One proton and two neutrons in the 0d5/2 shell with a delta force: bounds on the lowest I = 5/2, T = 1/2 level

One proton and two neutrons occupy one j = 5/2 orbit, a finite basis of 12 states, as in the simplest model of ¹⁹F on a ¹⁶O core. In MeV,
H = −2 n₀ − 1.09 n₁ − 0.46 n₂ − 0.61 n₃ − 0.19 n₄ − 0.95 n₅,
where n_J counts the pairs of angular momentum J = 0, …, 5 (isospin 1 for even J, 0 for odd). The pair energies are those of an attractive contact force, scaled and rounded. Bound E, the lowest of the two levels with total spin I = 5/2 and isospin T = 1/2.

Bounds are rounded outwards (lower ones down, upper ones up). Gaps and percentages come from the printed numbers.

⟨H⟩ depends only on the mean n_J ≥ 0, so minimizing it under any conditions that every state obeys bounds E from below. There are 3·2/2 = 3 pairs, so E ≥ 3·(−2) = −6. Written as a sum over pairs, T² fixes Y = n₀ + n₂ + n₄ at T(T + 1)/2 + 3·3·1/8 = 3/2. Likewise I² fixes X = 2 n₁ + 6 n₂ + 12 n₃ + 20 n₄ + 30 n₅ at I(I + 1) + 3·1·j(j + 1) = 35/4 + 105/4 = 35. These sum rules give −4.475, at n₀ = 3/2, n₁ = 5/14 and n₅ = 8/7.

The square of the rank-k multipole operator (k = 2, …, 5) can't be negative. Recoupled into pairs, it is G_k = 3 + 2 Σ R_k(J) n_J ≥ 0, with R_k(J) = −6(−1)^J{5/2 5/2 J; 5/2 5/2 k} (a 6j symbol). The isovector one (k ≥ 1) is G′_k = 9 + 2 (Σ_(J even) − 3 Σ_(J odd)) R_k(J) n_J ≥ 0. The SO(5) quasi-spin Casimir gives n₀ = [(3 − v)(15 − v)/4 + t(t + 1) − 3/4]/6 at seniority v and reduced isospin t. State counting allows (v, t) = (1, 1/2) and (3, 1/2), with n₀ = 7/6 and 0, so n₀ ≤ 7/6.

Of these 10 inequalities the minimum violates one. Each step imposes the violated one that raises the bound most.
1. Imposing n₀ ≤ 7/6 gives E ≥ −3.972, at n₀ = 7/6, n₁ = 3/7, n₂ = 1/3 and n₅ = 15/14.
Now all 10 hold. The linear program's multipliers give a certificate, in which no term after the first is negative in this sector. Using Σ n_J = 3,
H = −2383/600 + 0.43 n₃ + 0.2 n₄ + 1.51 (7/6 − n₀) + 0.61 (Y − 3/2) + 0.005 (X − 35) ≥ −2383/600.
Leaving out one group at a time, the linear program falls to −4.475 without seniority, and can spare the G′_k, the even-rank G_k or the odd-rank G_k.

Trial states in this sector bound E from above. The one of seniority 1, with n_J ≈ 1.17, 0.21, 0.12, 0.50, 0.21, 0.79, gives E ≤ −3.713. One of greatest G₂, with n_J ≈ 0.98, 0.43, 0.50, 0.07, 0.02, 1.00, gives E ≤ −3.662. The best I = 5/2, T = 1/2 vector in 9 determinants (6 ms), with n_J ≈ 1.13, 0.31, 0.26, 0.28, 0.11, 0.91, gives E ≤ −3.777. The best vector's excess of 0.195 MeV over −3.972 comes from the certificate's terms (multiplier times value in the unrounded state), led by 0.43·0.281 for n₃ (62%), 1.51·0.0344 for (7/6 − n₀) (27%) and 0.2·0.109 for n₄ (11%).

For O of the form a†a†a† (T1) or a†a†a (T2), the three-body terms of O†O + OO† ≥ 0 cancel, which leaves 25 matrix conditions on the n_J, of size ≤ 6. Step 1 satisfies them all, so they gain nothing.
conditions | E ≥ | gap | time
sum rules | −4.475 | 37% | <1 ms
linear program | −3.972 | 10% | 1 ms
+ T1 | −3.972 | 10% | 20 ms
+ T2 | −3.972 | 10% | 40 ms
Gaps to the upper bound are shares of the 1.891 MeV of binding below −1.886, the mean energy of all T = 1/2 states. So −3.972 ≤ E ≤ −3.777 MeV.

For 3 nucleons and I = 5/2, each isospin has its own value of Y, and so its own two lower bounds and upper bound:
T | levels | linear program | + T1, T2 | E ≤
1/2 | 2 | −3.98 | −3.98 | −3.77
3/2 | 1 | −2.01 | −2.01 | −2.00
This proves that T = 1/2 lies lowest, by at least 1.76 MeV.